A local energy with a node for a well between two plateaus

(a) A particle on the line has H = −d²/dx² + V with V = 12 tanh⁴x + 4 tanh³x (ħ²/2m = 1). E₀ < E₁ < … are its levels. Bound the excited level E₁.
(b) As in (a), with V = 20 tanh⁴x + 4 tanh³x.
(c) As in (a), with V = 60 tanh⁴x + 4 tanh³x.

Bounds are rounded outwards (lower ones down, upper ones up). Gaps and percentages come from the rounded numbers as printed.

(a) Put t = tanh x ∈ (−1, 1), so that t′ = 1 − t² and V = 12t⁴ + 4t³, which tends to 8 on the left and 16 on the right.

Let ξ = P exp(−∫W dx) have one node. States that vanish at ξ's node form a subspace of codimension one, on which Barta's argument works on each side, so E₁ ≥ inf U with U = Hξ/ξ = V + W′ − W² + (2WP′ − P″)/P. W is chosen to cancel the pole, and primes mean d/dx.

Take P = t and W = 0. Then
  2WP′ − P″ = 2t − 2t³ = (2 − 2t²)t
  V + W′ − W² = 12t⁴ + 4t³
  U = 12t⁴ + 4t³ − 2t² + 2
  U − 8/5 = 12t⁴ + 4t³ − 2t² + 2/5 = 12(t² + t/6 − 1/6)² + (5/3)(t + 1/5)² ≥ 0
so E₁ ≥ 8/5 = 1.6.

Take P = t + 1/6 and W = 5t/3 + 4/9. Then
  2WP′ − P″ = −16t³/3 − 8t²/9 + 16t/3 + 8/9 = (16/3 − 16t²/3)(t + 1/6)
  V + W′ − W² = 12t⁴ + 4t³ − 40t²/9 − 40t/27 + 119/81
  U = 12t⁴ + 4t³ − 88t²/9 − 40t/27 + 551/81
  U − 22/5 = 12t⁴ + 4t³ − 88t²/9 − 40t/27 + 973/405 = 12(t² + t/6 − 5/12)² + (t + 1)(8/27 − t/9) + 37/1620 ≥ 0
so E₁ ≥ 22/5 = 4.4.

Upper bound. The eigenvalues of H on any two-dimensional subspace, its Ritz values, lie above E₀ and E₁ in turn. Take φ = e^(−x/2) sech²x and the orthogonal χ = (t + 1/4)φ. Matrix elements are taken as (g, Hh) = ∫(g′h′ + Vgh). Averaging over the normalized φ², (n + 4)⟨tⁿ⁺¹⟩ = n⟨tⁿ⁻¹⟩ − ⟨tⁿ⟩, so ⟨t⟩ = −1/4, ⟨t²⟩ = 1/4, ⟨t³⟩ = −1/8, ⟨t⁴⟩ = 1/8, ⟨t⁵⟩ = −5/64 and ⟨t⁶⟩ = 5/64. Then
  (φ, Hφ) = ⟨12t⁴ + 4t³ + 4t² + 2t + 1/4⟩ = 3/2 − 1/2 + 1 − 1/2 + 1/4 = 7/4
  (φ, Hχ) = ⟨12t⁵ + 7t⁴ + 7t³ + 7t²/2 − 5t/4 − 7/16⟩ = −15/16 + 7/8 − 7/8 + 7/8 + 5/16 − 7/16 = −3/16
  (χ, Hχ) = ⟨12t⁶ + 10t⁵ + 47t⁴/4 + 25t³/4 − 17t²/4 − 7t/4 + 49/64⟩ = 15/16 − 25/32 + 47/32 − 25/32 − 17/16 + 7/16 + 49/64 = 63/64
  ‖χ‖² = ⟨t² + t/2 + 1/16⟩ = 1/4 − 1/8 + 1/16 = 3/16
The Ritz values solve (E − 7/4)(E − 21/4) = 3/16, so E₀ ≤ 7/2 − √((7/4)² + 3/16) = 7/2 − √13/2 < 1.698 and E₁ ≤ 7/2 + √((7/4)² + 3/16) = 7/2 + √13/2 < 5.303.

So 4.400 ≤ E₁ ≤ 5.303, a gap of 25% of the spacing E₁ − E₀ (3.61). Numerically (uncertified) E₁ ≈ 5.2579. On the same scale the lower bounds 1.600 and 4.400 miss it by 101% and 24%, and the upper by 1.2%.

(b) Put t = tanh x ∈ (−1, 1), so that t′ = 1 − t² and V = 20t⁴ + 4t³, which tends to 16 on the left and 24 on the right.

Take P = t + 1/12 and W = 7t/3 + 5/18. Then
  2WP′ − P″ = −20t³/3 − 5t²/9 + 20t/3 + 5/9 = (20/3 − 20t²/3)(t + 1/12)
  V + W′ − W² = 20t⁴ + 4t³ − 70t²/9 − 35t/27 + 731/324
  U = 20t⁴ + 4t³ − 130t²/9 − 35t/27 + 2891/324
  U − 6 = 20t⁴ + 4t³ − 130t²/9 − 35t/27 + 947/324 = 20(t² + t/10 − 3/8)² + (16/45)(t + 55/192)² + 187/2304 ≥ 0
so E₁ ≥ 6.

Upper bound. Take φ = e^(−x/3) (sech x)^(8/3) and the orthogonal χ = (t + 1/8)φ. Averaging over the normalized φ², (n + 16/3)⟨tⁿ⁺¹⟩ = n⟨tⁿ⁻¹⟩ − (2/3)⟨tⁿ⟩, so ⟨t⟩ = −1/8, ⟨t²⟩ = 13/76, ⟨t³⟩ = −83/1672, ⟨t⁴⟩ = 137/2090, ⟨t⁵⟩ = −217/8360 and ⟨t⁶⟩ = 4327/129580. Then
  (φ, Hφ) = ⟨20t⁴ + 4t³ + 64t²/9 + 16t/9 + 1/9⟩ = 274/209 − 83/418 + 208/171 − 2/9 + 1/9 = 927/418
  (φ, Hχ) = ⟨20t⁵ + 13t⁴/2 + 185t³/18 + 3t² − 7t/3 − 23/72⟩ = −217/418 + 1781/4180 − 15355/30096 + 39/76 + 7/24 − 23/72 = −1971/16720
  (χ, Hχ) = ⟨20t⁶ + 9t⁵ + 2125t⁴/144 + 713t³/144 − 79t²/12 − 23t/18 + 529/576⟩ = 4327/6479 − 1953/8360 + 58225/60192 − 59179/240768 − 1027/912 + 23/144 + 529/576 = 4593537/4146560
  ‖χ‖² = ⟨t² + t/4 + 1/64⟩ = 13/76 − 1/32 + 1/64 = 189/1216
The Ritz values solve (E − 927/418)(E − 170131/23870) = 143883/1609300, so E₀ ≤ 1059571/226765 − √((1113347/453530)² + 143883/1609300) < 2.20 and E₁ ≤ 1059571/226765 + √((1113347/453530)² + 143883/1609300) < 7.15.

So 6.00 ≤ E₁ ≤ 7.15, a gap of 23% of the spacing E₁ − E₀ (4.94). Numerically (uncertified) E₁ ≈ 7.098. On the same scale the lower bound misses it by 22%, and the upper by 1.1%.

(c) Put t = tanh x ∈ (−1, 1), so that t′ = 1 − t² and V = 60t⁴ + 4t³, which tends to 56 on the left and 64 on the right.

Take P = t + 1/40 and W = 4t + 1/8. Then
  2WP′ − P″ = −10t³ − t²/4 + 10t + 1/4 = (10 − 10t²)(t + 1/40)
  V + W′ − W² = 60t⁴ + 4t³ − 20t² − t + 255/64
  U = 60t⁴ + 4t³ − 30t² − t + 895/64
  U − 61/6 = 60t⁴ + 4t³ − 30t² − t + 733/192 = 60(t² + t/30 − 1/4)² + (1/15)(t + 1)(1 − t) + 1/960 ≥ 0
so E₁ ≥ 61/6 > 10.16.

Upper bound. Take φ = sech⁵x and the orthogonal χ = tφ. Averaging over the normalized φ², (n + 10)⟨tⁿ⁺¹⟩ = n⟨tⁿ⁻¹⟩, so ⟨t⟩ = 0, ⟨t²⟩ = 1/11, ⟨t³⟩ = 0, ⟨t⁴⟩ = 3/143, ⟨t⁵⟩ = 0 and ⟨t⁶⟩ = 1/143. Then
  (φ, Hφ) = ⟨60t⁴ + 4t³ + 25t²⟩ = 180/143 + 25/11 = 505/143
  (φ, Hχ) = ⟨60t⁵ + 4t⁴ + 30t³ − 5t⟩ = 12/143
  (χ, Hχ) = ⟨60t⁶ + 4t⁵ + 36t⁴ − 12t² + 1⟩ = 60/143 + 108/143 − 12/11 + 1 = 155/143
  ‖χ‖² = ⟨t²⟩ = 1/11
The Ritz values solve (E − 505/143)(E − 155/13) = 144/1859, so E₀ ≤ 85/11 − √((600/143)² + 144/1859) < 3.53 and E₁ ≤ 85/11 + √((600/143)² + 144/1859) < 11.94.

So 10.16 ≤ E₁ ≤ 11.94, a gap of 21% of the spacing E₁ − E₀ (8.31). Numerically (uncertified) E₁ ≈ 11.771. On the same scale the lower bound misses it by 19%, and the upper by 2.0%.